Three spins coupled to one boson mode

X and Z are Pauli matrices, a string is a product of them, and a annihilates a boson. Enclose the lowest eigenvalue E₀ of
  (a) H = −Z₁Z₂ − X₁ − X₂ − 3X₃ + a†a + (a + a†)(Z₁ + Z₃)
  (b) H = −2Z₁Z₂ − 2X₁ − 2X₂ − 4X₃ + 4a†a + (a + a†)(Z₁ + Z₃)
  (c) H = −2Z₁Z₂ − 3X₁ − 2X₂ − X₃ + 4a†a + (a + a†)(2Z₁ + 2Z₃)
  (d) H = Z₁Z₂ − 4X₁ − 3X₂ − X₃ + a†a + (a + a†)(Z₁ + 2Z₃)

Bounds are rounded outwards (lower ones down, upper ones up). Percentages come from the rounded numbers as printed.

(a) A mode of frequency ω that couples to a spin operator Q has ωa†a + (a + a†)Q = ω(a + Q/ω)†(a + Q/ω) − Q²/ω. The first term is nonnegative, and is dropped. Here Q²/ω is
  (Z₁ + Z₃)²/1 = 2 + 2Z₁Z₃, for a
so H ≥ −2 + K, with K = −Z₁Z₂ − X₁ − X₂ − 3X₃ − 2Z₁Z₃. On any set of mutually anticommuting strings P, Σ⟨P⟩² ≤ 1, because the operator Σ⟨P⟩P has the mean Σ⟨P⟩² and squares to that same number. These inequalities can be added with weights. The weighted sets
  2 × {Z₁Z₂, X₁}
  3 × {Z₁Z₂, X₂}
  1 × {X₁, Z₁Z₃}
  9 × {X₃, Z₁Z₃}
add up to 5⟨Z₁Z₂⟩² + 3⟨X₁⟩² + 3⟨X₂⟩² + 9⟨X₃⟩² + 10⟨Z₁Z₃⟩² ≤ 15. By Cauchy–Schwarz, with each squared coupling divided by its coefficient in that sum,
  ⟨K⟩² ≤ 15·(1/5 + 1/3 + 1/3 + 9/9 + 4/10) = 34,
so E₀ ≥ −2 − √34 ≥ −7.8310.

For an upper bound, give the spins (⟨Z⟩, ⟨X⟩) = (−0.96, 0.28), (−0.6, 0.8), (−0.8, 0.6), so that ⟨Q⟩ is −1.76 for a. A coherent state with a = −⟨Q⟩/ω adds −⟨Q⟩²/ω, and ⟨H⟩ = −(−0.96)·(−0.6) − 0.28 − 0.8 − 3·0.6 − 3.0976 = −6.5536.

Hence −7.8310 ≤ E₀ ≤ −6.5536, a gap of 19% of the trial energy's depth below the mean over all spin states with no bosons (at 0). Numerically (uncertified) E₀ ≈ −6.6484, so the lower bound has 93% of the slack.

(b) Here Q²/ω is
  (Z₁ + Z₃)²/4 = 1/2 + (1/2)Z₁Z₃, for a
so H ≥ −1/2 + K, with K = −2Z₁Z₂ − 2X₁ − 2X₂ − 4X₃ − (1/2)Z₁Z₃. The weighted sets
  4 × {Z₁Z₂, X₁}
  4 × {Z₁Z₂, X₂}
  7 × {X₃, Z₁Z₃}
add up to 8⟨Z₁Z₂⟩² + 4⟨X₁⟩² + 4⟨X₂⟩² + 7⟨X₃⟩² + 7⟨Z₁Z₃⟩² ≤ 15. By Cauchy–Schwarz,
  ⟨K⟩² ≤ 15·(4/8 + 4/4 + 4/4 + 16/7 + (1/4)/7) = 2025/28,
so E₀ ≥ −1/2 − 45√7/14 ≥ −9.0043.

For an upper bound, give the spins (⟨Z⟩, ⟨X⟩) = (0.6, 0.8), (0.6, 0.8), (0, 1), so that ⟨Q⟩ is 0.6 for a. Then ⟨H⟩ = −2·0.6·0.6 − 2·0.8 − 2·0.8 − 4 − 0.25·0.36 = −8.01.

Hence −9.0043 ≤ E₀ ≤ −8.01, a gap of 12% of the trial energy's depth below the mean over all spin states with no bosons (at 0). Numerically E₀ ≈ −8.7114, so the upper bound has 71% of the slack.

(c) Here Q²/ω is
  (2Z₁ + 2Z₃)²/4 = 2 + 2Z₁Z₃, for a
so H ≥ −2 + K, with K = −2Z₁Z₂ − 3X₁ − 2X₂ − X₃ − 2Z₁Z₃. The weighted sets
  1 × {Z₁Z₂, X₁}
  2 × {Z₁Z₂, X₂}
  2 × {X₁, Z₁Z₃}
  1 × {X₃, Z₁Z₃}
add up to 3⟨Z₁Z₂⟩² + 3⟨X₁⟩² + 2⟨X₂⟩² + ⟨X₃⟩² + 3⟨Z₁Z₃⟩² ≤ 6. By Cauchy–Schwarz,
  ⟨K⟩² ≤ 6·(4/3 + 9/3 + 4/2 + 1 + 4/3) = 52,
so E₀ ≥ −2 − 2√13 ≥ −9.2112.

For an upper bound, give the spins (⟨Z⟩, ⟨X⟩) = (−0.8, 0.6), (−0.6, 0.8), (−0.96, 0.28), so that ⟨Q⟩ is −3.52 for a. Then ⟨H⟩ = −2·(−0.8)·(−0.6) − 3·0.6 − 2·0.8 − 0.28 − 0.25·12.3904 = −7.7376.

Hence −9.2112 ≤ E₀ ≤ −7.7376, a gap of 19% of the trial energy's depth below the mean over all spin states with no bosons (at 0). Numerically E₀ ≈ −8.1918, so the lower bound has 69% of the slack.

(d) Here Q²/ω is
  (Z₁ + 2Z₃)²/1 = 5 + 4Z₁Z₃, for a
so H ≥ −5 + K, with K = Z₁Z₂ − 4X₁ − 3X₂ − X₃ − 4Z₁Z₃. The weighted sets
  5 × {Z₁Z₂, X₂}
  8 × {X₁, Z₁Z₃}
  2 × {X₃, Z₁Z₃}
add up to 5⟨Z₁Z₂⟩² + 8⟨X₁⟩² + 5⟨X₂⟩² + 2⟨X₃⟩² + 10⟨Z₁Z₃⟩² ≤ 15. By Cauchy–Schwarz,
  ⟨K⟩² ≤ 15·(1/5 + 16/8 + 9/5 + 1/2 + 16/10) = 183/2,
so E₀ ≥ −5 − √366/2 ≥ −14.5656.

For an upper bound, give the spins (⟨Z⟩, ⟨X⟩) = (0.8, 0.6), (−0.28, 0.96), (1, 0), so that ⟨Q⟩ is 2.8 for a. Then ⟨H⟩ = 0.8·(−0.28) − 4·0.6 − 3·0.96 − 7.84 = −13.344.

Hence −14.5656 ≤ E₀ ≤ −13.344, a gap of 9.2% of the trial energy's depth below the mean over all spin states with no bosons (at 0). Numerically E₀ ≈ −13.4367, so the lower bound has 92% of the slack.